A particle in an octomino

· A · ·
B C D E
F · · ·
G H · ·

A to H are unit squares. Bound the lowest eigenvalue λ of the continuum −∇² in the lettered region, with ψ = 0 on its walls. Then bound the probabilities of some well-occupied squares.

Bounds, including those on probabilities, are rounded outwards (lower ones down, upper ones up). Gaps and the probabilities' ranges come from the printed bounds.

Enlarging the region lowers λ, so the enclosing 4×4 box gives λ ≥ π²(1/16 + 1/16) ≥ 1.233. Rounding it into a disc of the same area 8 also lowers it (Faber–Krahn), so λ ≥ 2.4048²π/8 ≥ 2.271. Along a wall-to-wall chord of length ℓ, the kinetic energy is at least π²/ℓ² per unit probability. Summed over the axis-parallel chords through a point, 1/ℓ² is 1/16 + 1/9 = 25/144 in B; 1/16 + 1/4 = 5/16 in C; 1/9 + 1/4 = 13/36 in G; 1/16 + 1 = 17/16 in D and E; 1/9 + 1 = 10/9 in F; 1/4 + 1 = 5/4 in A and H. So λ ≥ 25π²/144 ≥ 1.713.

The inscribed 4×1 rectangle BCDE gives λ ≤ 17π²/16 ≤ 10.49. A better trial state mixes the normalized ground states of four rectangles, each extended by zero: u₁ on BCDE (4×1, level 10.49), u₂ on BFG (1×3, level 10.97), u₃ on AC (1×2, level 12.34) and u₄ on GH (2×1, level 12.34). Where they overlap, (∫uᵢuⱼ, ∫∇uᵢ·∇uⱼ) is (0.0859, 0.148) for u₁u₂; (0.347, 1.08) for u₁u₃; (0.214, 0.767) for u₂u₄. These are rounded to the safe side, and ψ = 10u₁ + 4u₂ + 6u₃ + u₄ has ∫ψ² ≥ 203.224 and ∫|∇ψ|² ≤ 1828.676, so λ ≤ 8.999.

Hersch's method gives each shared edge its own number p, and adds p∫ψ² over that edge to the energy on one side and −p∫ψ² on the other, which changes nothing in total. Each square then separates into intervals with these Robin coefficients at their ends (∞ at walls), and λ is at least the lowest square's level. The table gives each interval's two coefficients and its ground state, with rounded constants and coordinates measured within the square, and adds up the exact levels, each rounded down.

square | x ends: ground state | y ends: ground state | level ≥
A | (∞, ∞): sin(πx) | (−1.9, ∞): sinh(1.80(1−y)) | 9.86 − 3.24 = 6.62
B | (∞, −0.3): sin(1.35x) | (1.7, ∞): sin(2.22(1−y)) | 1.82 + 4.94 = 6.76
C | (0.3, 1.8): cos(1.22x − 0.24) | (∞, 1.9): sin(2.27y) | 1.48 + 5.14 = 6.62
D | (−1.8, 1.9): sinh(1.80(1−x) + 1.8) | (∞, ∞): sin(πy) | −3.24 + 9.86 = 6.62
E | (−1.9, ∞): sinh(1.80(1−x)) | (∞, ∞): sin(πy) | −3.24 + 9.86 = 6.62
F | (∞, ∞): sin(πx) | (0.4, −1.7): cosh(1.76y + 0.23) | 9.86 − 3.12 = 6.74
G | (∞, 1.9): sin(2.27x) | (∞, −0.4): sin(1.26y) | 5.14 + 1.59 = 6.73
H | (−1.9, ∞): sinh(1.80(1−x)) | (∞, ∞): sin(πy) | −3.24 + 9.86 = 6.62

Hence λ ≥ 6.62, set by A, C, D, E and H. Subdividing tightens this. Each row below uses the optimal p on its grid for the lower bound, and Rayleigh–Ritz with piecewise biquadratic functions for the upper one. Graded parts grow as 1:3:5:… from both ends.

parts per side | numbers p | functions | lower | upper | gap/upper | time
1 | 7 | 15 | 6.67 | 7.95 | 16% | 5 ms
2 equal | 46 | 93 | 7.02 | 7.83 | 10% | 10 ms
4 equal | 220 | 441 | 7.36 | 7.75 | 5.0% | 20 ms
8 equal | 952 | 1905 | 7.54 | 7.72 | 2.3% | 60 ms
8 graded | 952 | 1905 | 7.622 | 7.705 | 1.1% | 60 ms
16 graded | 3952 | 7905 | 7.678 | 7.702 | 0.31% | 0.3 s

The certificate's 6.62 closes 80% of the gap between Faber–Krahn's 2.271 and the upper bound 7.702.

Add a potential ±v where the ground state has probability P. As a trial state it gives λ(±v) ≤ λ ± vP, so with λ ≤ 7.702, Hersch's lower bounds on λ(+v) and λ(−v) confine P.

place | v | λ(+v) ≥ | λ(−v) ≥ | proved range of P | best trial state
C | 1 | 8.171 | 7.084 | 46.9% to 61.8% | 54.8%
B | 1 | 7.848 | 7.415 | 14.6% to 28.7% | 21.3%
A | 2 | 7.836 | 7.408 | 6.7% to 14.7% | 10.3%
D | 2 | 7.782 | 7.444 | 4.0% to 12.9% | 7.8%